The Neumann gap of a polyomino of 21 squares

· · · · · · A ·
· · · B C · D E
F · · · G H I ·
J K L M N O · ·
P · Q · R S · ·
· · T · · U · ·

With ∂ψ/∂n = 0 on the boundary of these 21 unit squares, the continuum −∇² has λ₁ = 0. Bound λ₂. How good are the upper bounds from its area and moments?

Bounds are rounded outwards (lower ones down, upper ones up). Widths and ratios come from the printed bounds.

Let m be the mean of ψ on a square. Over adjacent pairs, Σ(m − m′)² ≤ ∫|∇ψ|², and the variance within the squares is at most ∫|∇ψ|²/π². Adding the variances between and within them gives 1/λ₂ ≤ 1/a + 1/π², where a is the gap of the squares' graph Laplacian.

Dropping HO and RS leaves a tree. Join every pair of squares by its path. By Cauchy–Schwarz, 21/a is at most the largest total length of the paths through one link.

link | smaller side | sizes | each side's summed distances to it | total length
MN | FJKLMPQT | 8, 13 | 19, 32 | 8×13 + 13×19 + 8×32 = 607
GN | ABCDEGHI | 8, 13 | 17, 34 | 8×13 + 13×17 + 8×34 = 597
LM | FJKLPQT | 7, 14 | 12, 45 | 7×14 + 14×12 + 7×45 = 581
GH | ADEHI | 5, 16 | 9, 50 | 5×16 + 16×9 + 5×50 = 474
HI | ADEI | 4, 17 | 5, 66 | 4×17 + 17×5 + 4×66 = 417
KL | FJKP | 4, 17 | 5, 62 | 4×17 + 17×5 + 4×62 = 401
DI | ADE | 3, 18 | 2, 83 | 3×18 + 18×2 + 3×83 = 339
JK | FJP | 3, 18 | 2, 79 | 3×18 + 18×2 + 3×79 = 327
NO | OSU | 3, 18 | 3, 53 | 3×18 + 18×3 + 3×53 = 267
OS | SU | 2, 19 | 1, 71 | 2×19 + 19×1 + 2×71 = 199
LQ | QT | 2, 19 | 1, 68 | 2×19 + 19×1 + 2×68 = 193
CG | BC | 2, 19 | 1, 61 | 2×19 + 19×1 + 2×61 = 179
AD | A | 1, 20 | 0, 102 | 20 + 102 = 122
DE | E | 1, 20 | 0, 102 | 20 + 102 = 122
FJ | F | 1, 20 | 0, 98 | 20 + 98 = 118
JP | P | 1, 20 | 0, 98 | 20 + 98 = 118
SU | U | 1, 20 | 0, 90 | 20 + 90 = 110
QT | T | 1, 20 | 0, 87 | 20 + 87 = 107
BC | B | 1, 20 | 0, 80 | 20 + 80 = 100
NR | R | 1, 20 | 0, 58 | 20 + 58 = 78

So a ≥ 21/607 and λ₂ ≥ 0.0344. The full Laplacian has the diagonal (1, 1, 2, 3, 1, 1, 3, 3, 2, 3, 2, 3, 2, 4, 3, 1, 2, 2, 3, 1, 1). With 0.0623 taken off it, the pivots are 0.938, 0.938, 0.871, 1.87, 0.403, 0.938, 1.79, 2.38, 0.275, 1.87, 1.40, 2.23, 1.49, 2.38, 0.805, 0.102, 0.616, 0.286, −19.0, 0.213, 0.0017. Only S's is negative, so a > 0.0623 and λ₂ ≥ 0.0619. From above, try a bilinear ψ with these corner values:

  ·   ·   ·   ·   ·   · −17 −17   ·
  ·   ·   ·  −9  −9  −9 −16 −16 −16
 24  24   · −10  −9  −9 −13 −15 −17
 24  22  16   7  −3  −8 −11 −13   ·
 24  22  15   9  −3  −7  −8   ·   ·
 24  24  14  14  −6  −6  −7   ·   ·
  ·   ·  14  14   ·  −7  −7   ·   ·

Summed from A to U, ∫|∇ψ|² = (6 + 4 + 0 + 34 + 10 + 16 + 136 + 88 + 48 + 24 + 256 + 348 + 736 + 124 + 52 + 16 + 114 + 46 + 12 + 0 + 4)/6 = 1037/3, ∫ψ² = (9804 + 3082 + 2916 + 8116 + 9220 + 19888 + 1954 + 3826 + 6108 + 19056 + 12784 + 5142 + 592 + 1054 + 2626 + 19888 + 6132 + 1108 + 1770 + 7056 + 1642)/36 = 35941/9 and ∫ψ = 3/4. Without its mean, ψ gives λ₂ ≤ 0.0866. On triangles of diameter h, Crouzeix–Raviart elements with Liu's correction, and conforming linear ones, give these lower and upper bounds:

h | edges | lower | upper | width/upper | time
1 | 146 | 0.0680 | 0.0872 | 22% | 10 ms
1/2 | 544 | 0.0728 | 0.0807 | 9.8% | 20 ms
1/4 | 2096 | 0.0750 | 0.0782 | 4.1% | 30 ms
1/8 | 8224 | 0.0759 | 0.0772 | 1.7% | 0.2 s (also bounding λ₃ to λ₆)

From the picture's lower left corner, the centroid is (169/42, 17/6), the variances of x and y are 7811/1764 and 485/252, and their covariance is 10/9. So 3x + y, less its mean, gives λ₂ ≤ 0.207, which is 2.7 times the table's 0.0772. The disc of equal area (Szegő–Weinberger) gives 1.8412²π/21 ≤ 0.508, or 6.6 times.